Ising model on the spinel cation lattice, with J₁, J₂, J₃, J₄ and h

The infinite spinel cation lattice has sites (1,1,−3), (3,−1,−1) of type A and (0,0,0), (2,2,0), (2,0,2), (0,2,2) of type B, repeated with periods (4,4,0), (4,0,4) and (0,4,4), with metric R² = x² + y² + z². Each site has a spin σ = ±1, and H = Σ J σᵢσⱼ − Σ h σᵢ, counting each pair once, with couplings labelled by symmetry class.

class | R² | example | pairs per site
1 | 8 | (0,0,0) to (2,2,0), B–B | 2
2 | 11 | (−3,1,1) to (0,0,0), A–B | 4
3 | 12 | (−1,3,−1) to (−3,1,1), A–A | 2/3
4 | 24 | (0,0,0) to (4,−2,2), B–B | 4

Bound the ground-state energy per site, E₀, for (J₁, J₂, J₃, J₄, h) = (12, 2, 5, 13, 101), (5, −2, 2, −1, 4) and (6, −2, 5, −4, 3).

With spatial averages M = ⟨σ⟩ and C = ⟨σᵢσⱼ⟩, the energy per site is E = 2J₁C₁ + 4J₂C₂ + (2/3)J₃C₃ + 4J₄C₄ − (1/3)hM_A − (2/3)hM_B. An inequality that holds in every state of a small cluster can be averaged over all the cluster's symmetry images. That makes it a linear constraint on these moments in any configuration, periodic or not. Below, a, b, c, … are the values on a cluster's sites, in order, and brackets give the classes of their pairs. Each step adds a constraint that the last optimum violates, and minimizes E again. The steps were picked from a wider search, with the final certificate known.

For (12, 2, 5, 13, 101), E = −(101/3)M_A − (202/3)M_B + 24C₁ + 8C₂ + (10/3)C₃ + 52C₄. Term by term, E ≥ −565/3 at the moments (M_A, M_B, C₁, C₂, C₃, C₄) = (1, 1, −1, −1, −1, −1).
On the pair a (0,0,0), b (4,−2,2) [types BB; in class 4], L₁ = ⟨(1−a)(1−b)⟩ = 1 − 2M_B + C₄ ≥ 0. It was −2 at the last optimum; now linear programming gives E ≥ −121 at (1, 0, −1, −1, −1, −1).
On (0,0,0), (−3,1,1) [types BA; in class 2], L₂ = ⟨(1−a)(1−b)⟩ = 1 − M_A − M_B + C₂ ≥ 0. It was −1; now E ≥ −113 at (1, 0, −1, 0, −1, −1).
On (−1,3,−1), (−3,1,1) [types AA; in class 3], L₃ = ⟨(1−a)(1−b)⟩ = 1 − 2M_A + C₃ ≥ 0. It was −2; now E ≥ −319/3 at (1, 0, −1, 0, 1, −1).
On the equilateral triangle a (0,0,0), b (2,2,0), c (2,0,2) [types BBB; all pairs in class 1], ⟨(a+b+c)²⟩ = 3 + 6C₁ ≥ 1, as the sum is odd, so L₄ = 1 + 3C₁ ≥ 0. It was −2; now E ≥ −271/3 at (1, 0, −1/3, 0, 1, −1).
On (−4,2,−2), (0,0,0), (−2,4,2) [types BBB; all pairs in class 4], (a+b+c)² ≥ 1 gives L₅ = 1 + 3C₄ ≥ 0. It was −2; now E ≥ −679/9 at (1, 1/3, −1/3, 1/3, 1, −1/3).
On the tetrahedron a (−2,−2,0), b (0,0,0), c (2,0,2), d (0,2,2) [types BBBB; ab, bc, bd, cd in class 1; ac, ad in 4], ⟨(a+b+c+d−1)²⟩ = 5 − 8M_B + 8C₁ + 4C₄ ≥ 1, so L₆ = 1 − 2M_B + 2C₁ + C₄ ≥ 0. It was −2/3; now E ≥ −607/9 at (1, 1/3, 0, 1/3, 1, −1/3).
On a (0,−2,−2), b (6,0,−2), c (4,2,−2), d (6,−2,0), e (0,0,0), f (2,2,0), g (4,−2,2) [types BBBBBBB; ae, bc, bd, cf, dg, ef in 1; af, bf, bg, cd, ce, eg, fg in 4; ac, ag, cg, df in a further class 6′, with R² = 32; ab, ad, be, de in a further class 7, with R² = 40], ⟨(2b+c+d+e+f+2g−a−2)²⟩ = 17 − 28M_B + 14C₁ + 22C₄ ≥ 1, so L₇ = 8 − 14M_B + 7C₁ + 11C₄ ≥ 0. It was −1/3; now E ≥ −4177/63 at (1, 1/3, 1/21, 1/3, 1, −1/3).
On a (−2,0,−2), b (−4,2,−2), c (−2,−2,0), d (0,0,0), e (2,2,0), f (0,2,2), g (−2,4,2) [types BBBBBBB], add these lines, whose means follow the arrows:
  −(b + g) − 2(a + c + d + e + f) → −12M_B
  ac + ad + cd + de + df + ef → 6C₁
  ae + af + bc + bd + bg + cf + dg + eg → 8C₄
Over 2⁷ states the least sum is −6, so L₈ = 3 − 6M_B + 3C₁ + 4C₄ ≥ 0. It was −4/21; now E ≥ −583/9 at (1, 1/3, 1/9, 1/3, 1, −1/3).
The certificate is E + 583/9 = (17/3)L₁ + 8L₂ + (10/3)L₃ + (43/9)L₅ + 8L₈ + 19(1 − M_A), in which no term is negative. From above, a search of periodic cells suggests σ = −1 only where z ≡ 0 mod 6 (18-site cell). Per cell 16 of 36, 24 of 72, 0 of 12 and 48 of 72 pairs are antiparallel, which matches the optimum, so E₀ = −583/9.
Relative to the ordering energy (a uniformly random configuration’s energy minus this one’s), 583/9, the gap went 191%, 87%, 74%, 64%, 39%, 16%, 4.1%, 2.4%, 0, and dropping one constraint reopens it to 7.8% (L₁), 16% (L₂), 10% (L₃), 11% (L₅) or 2.4% (L₈). For general couplings the multipliers are (h − 6J₁ − 6J₂)/3 on L₁, 4J₂ on L₂, 2J₃/3 on L₃, (6J₂ + 12J₄ − 2J₁ − h)/9 on L₅, 2J₁/3 on L₈ and (h − 12J₂ − 4J₃)/3 on (1 − M_A). Varying J₄ alone, the proof holds for J₄ ≥ 113/12. Below 113/12 the structure is beaten by σ = −1 only where x − y + z ≡ 4 mod 8 (6-site cell), with moments (1, 1/2, 0, 1/2, 1, 0).

For (5, −2, 2, −1, 4), E = −(4/3)M_A − (8/3)M_B + 10C₁ − 8C₂ + (4/3)C₃ − 4C₄. With L₁ to L₈, E ≥ −166/9 at (0, 2/3, −1/3, 1, −1, 1).
On (0,0,0), (2,2,0) [types BB; in class 1], L₉ = ⟨(1−a)(1−b)⟩ = 1 − 2M_B + C₁ ≥ 0. It was −2/3; now E ≥ −158/9 at (0, 1/3, −1/3, 1, −1, 1).
On (0,0,0), (2,2,0), (4,−2,2) [types BBB; ab in 1; ac, bc in 4], (a+b−c)² ≥ 1 gives L₁₀ = 1 + C₁ − 2C₄ ≥ 0. It was −4/3; now E ≥ −134/9 at (0, 1/3, −1/3, 1, −1, 1/3).
On the tetrahedron a (3,−1,−1), b (0,0,0), c (1,−3,1), d (2,0,2) [types ABAB; bd in 1; ab, ad, bc, cd in 2; ac in 3], ⟨(b+d−a−c+1)²⟩ = 5 − 4M_A + 4M_B + 2C₁ − 8C₂ + 2C₃ ≥ 1, so L₁₁ = 2 − 2M_A + 2M_B + C₁ − 4C₂ + C₃ ≥ 0. It was −8/3; now E ≥ −38/3 at (−1, 1/3, −1/3, 1, −1/3, 1/3).
On the regular tetrahedron a (0,0,0), b (2,2,0), c (2,0,2), d (0,2,2) [types BBBB; all pairs in class 1], ⟨(a+b+c+d−1)²⟩ = 5 − 8M_B + 12C₁ ≥ 1, so L₁₂ = 1 − 2M_B + 3C₁ ≥ 0. It was −2/3; now E ≥ −34/3 at (−1, 1/2, 0, 1, −1, 1/2).
On a (−2,0,−2), b (−1,3,−1), c (−2,−2,0), d (0,0,0), e (2,2,0), f (−3,1,1), g (2,0,2), k (0,2,2) [types BABBBABB], add:
  −f → −M_A
  −(e + g + k) → −3M_B
  3ek + 2(de + dk) + ac + gk → 9C₁
  −(af + cf + fk) − 2(bd + be + bk + df) → −11C₂
  2bf → 2C₃
  −(ae + ak + cg + ck) → −4C₄
  fg − ef → 0, in a further class 5, with R² = 27
Over 2⁸ states the least sum is −8, so L₁₃ = 8 − M_A − 3M_B + 9C₁ − 11C₂ + 2C₃ − 4C₄ ≥ 0. It was −15/2; now E ≥ −622/81 at (10/27, 0, −1/3, 13/27, 1, 1/3).
On a (3,−1,−1), b (4,−4,0), c (6,−2,0), d (0,0,0), e (2,2,0), f (1,−3,1), g (5,1,1), k (4,−2,2), l (2,0,2) [types ABBBBAABB], add:
  −(f + g) → −2M_A
  k + l → 2M_B
  2kl + bc + bk + ck + de + dl + el → 8C₁
  −(ab + ac + ad + ae + ak + al + bf + cg + df + eg) − 2(fk + fl + gk + gl) → −18C₂
  af + ag → 2C₃
Over 2⁹ states the least sum is −8, so L₁₄ = 4 − M_A + M_B + 4C₁ − 9C₂ + C₃ ≥ 0. It was −28/27; now E ≥ −22/3 at (1, 1/2, 0, 1/2, 1, 1/2).
The certificate is E + 22/3 = (4/3)L₁₀ + (1/3)L₁₁ + (4/3)L₁₂ + (1/3)L₁₃ + (1/3)L₁₄. Take σ = −1 only at (4,2,−2), (0,0,0), (−2,4,2), (2,−2,4), with periods (8,0,0), (0,8,0), (0,0,8) (24-site cell). Per cell 24 of 48, 24 of 96, 0 of 16 and 24 of 96 pairs are antiparallel, which matches the optimum, so E₀ = −22/3.
Relative to the ordering energy, 22/3, the gap went 152%, 139%, 103%, 73%, 55%, 4.7%, 0, and dropping one constraint reopens it to 20% (L₁₀), 0.76% (L₁₁), 12% (L₁₂), 6.1% (L₁₃) or 4.7% (L₁₄). The simpler choice of σ = −1 only where 2x + y ≡ 0, 3, 6, 7 mod 8 (12-site cell) has moments (0, 0, −1/3, 0, −1, 1/3), so the certificate's nonzero terms are L₁₁ = 2/3, L₁₃ = 5/3 and L₁₄ = 5/3, and it lies (1/3)·(2/3) + (1/3)·(5/3) + (1/3)·(5/3) = 4/3 above the lower bound.

For (6, −2, 5, −4, 3), E = −M_A − 2M_B + 12C₁ − 8C₂ + (10/3)C₃ − 16C₄. With L₁ to L₁₄, E ≥ −776/51 at (0, 11/17, 1, 14/17, −1, 1).
On (−1,3,−1), (0,0,0), (−3,1,1) [types ABA; ab, bc in 2; ac in 3], (a−b+c)² ≥ 1 gives L₁₅ = 1 − 2C₂ + C₃ ≥ 0. It was −28/17; now E ≥ −289/22 at (5/22, 1/11, −3/11, 5/22, −6/11, 4/11).
On a (1,1,−3), b (0,−2,−2), c (−2,0,−2), d (3,−1,−1), e (−1,3,−1), f (−2,−2,0), g (0,0,0), k (2,2,0), l (1,−3,1), m (−3,1,1), o (2,0,2), p (0,2,2), r (−1,−1,3) [types ABBAABBBAABBA], add:
  bc + bf + bg + cf + cg + fg + gk + go + gp + ko + kp + op → 12C₁
  −(ab + ac + ag + ak + bd + bl + ce + cm + dg + dk + do + eg + ek + ep + fl + fm + fr + gl + gm + gr + lo + mp + or + pr) → −24C₂
  ad + ae + dl + em + lr + mr → 6C₃
  −(bk + bo + ck + cp + fo + fp) → −6C₄
Over 2¹³ states the least sum is −12, so L₁₆ = 2 + 2C₁ − 4C₂ + C₃ − C₄ ≥ 0. It was −4/11; now E ≥ −155/12 at (1/4, 1/2, 0, 1/4, −1/2, 1/2).
On a (2,−2,−4), b (4,0,−4), c (1,1,−3), d (2,−4,−2), e (0,−2,−2), f (6,0,−2), g (4,2,−2), k (3,−1,−1), l (4,−4,0), m (6,−2,0), o (0,0,0), p (2,2,0), r (1,−3,1), s (5,1,1), t (4,−2,2), u (2,0,2), v (0,2,2) [types BBABBBBABBBBAABBB], add:
  c + r + s → 3M_A
  −3(o + p + u) − 6v → −15M_B
  5(op + ou + pu) + 3(ov + pv + uv) + ae + bg + de + fg + lt + mt → 30C₁
  −(ac + bc + ce + cg + dr + er + fs + gs + lr + ms + rt + st) − 2(ek + gk + kt) − 3(co + cp + or + ps + ru + su) − 7(ko + kp + ku) → −57C₂
  7(ck + kr + ks) → 21C₃
  −(af + ag + al + bd + be + bm + dm + dt + el + fl + ft + gm) − 2(ep + eu + go + gu + ot + pt) → −24C₄
  ar + bs + cd + cf + ls + mr − (cu + cv + os + pr + rv + sv) → 0, in class 5
Over 2¹⁷ states the least sum is −42, so L₁₇ = 14 + M_A − 5M_B + 10C₁ − 19C₂ + 7C₃ − 8C₄ ≥ 0. It was −1/2; now E ≥ −77/6 at (1/6, 1/3, −1/9, 1/6, −2/3, 4/9).
The certificate is E + 77/6 = (7/12)L₃ + (83/12)L₁₀ + (7/12)L₁₂ + (3/4)L₁₅ + (5/6)L₁₆ + (1/6)L₁₇. Take σ = −1 only where 2x + y ≡ 0, 3, 6, 7 mod 8 (12-site cell). Per cell 16 of 24, 24 of 48, 8 of 8 and 16 of 48 pairs are antiparallel, and the moments are (0, 0, −1/3, 0, −1, 1/3), so −77/6 ≤ E₀ ≤ −38/3. The gap, (1/6)·1 = 1/6, comes from L₁₇ = 1. The search did not close it.
Relative to the ordering energy, 38/3, the gap went 20%, 3.7%, 2.0%, 1.3%, and dropping one constraint widens it to 5.9% (L₃), 71% (L₁₀), 3.7% (L₁₂), 1.8% (L₁₅), 3.7% (L₁₆) or 2.0% (L₁₇). The simpler choice of σ = +1 everywhere has moments (1, 1, 1, 1, 1, 1), so the certificate's nonzero term is L₁₂ = 2, and it lies (7/12)·2 = 7/6 above the lower bound.

The searches whose results were kept took 3 s.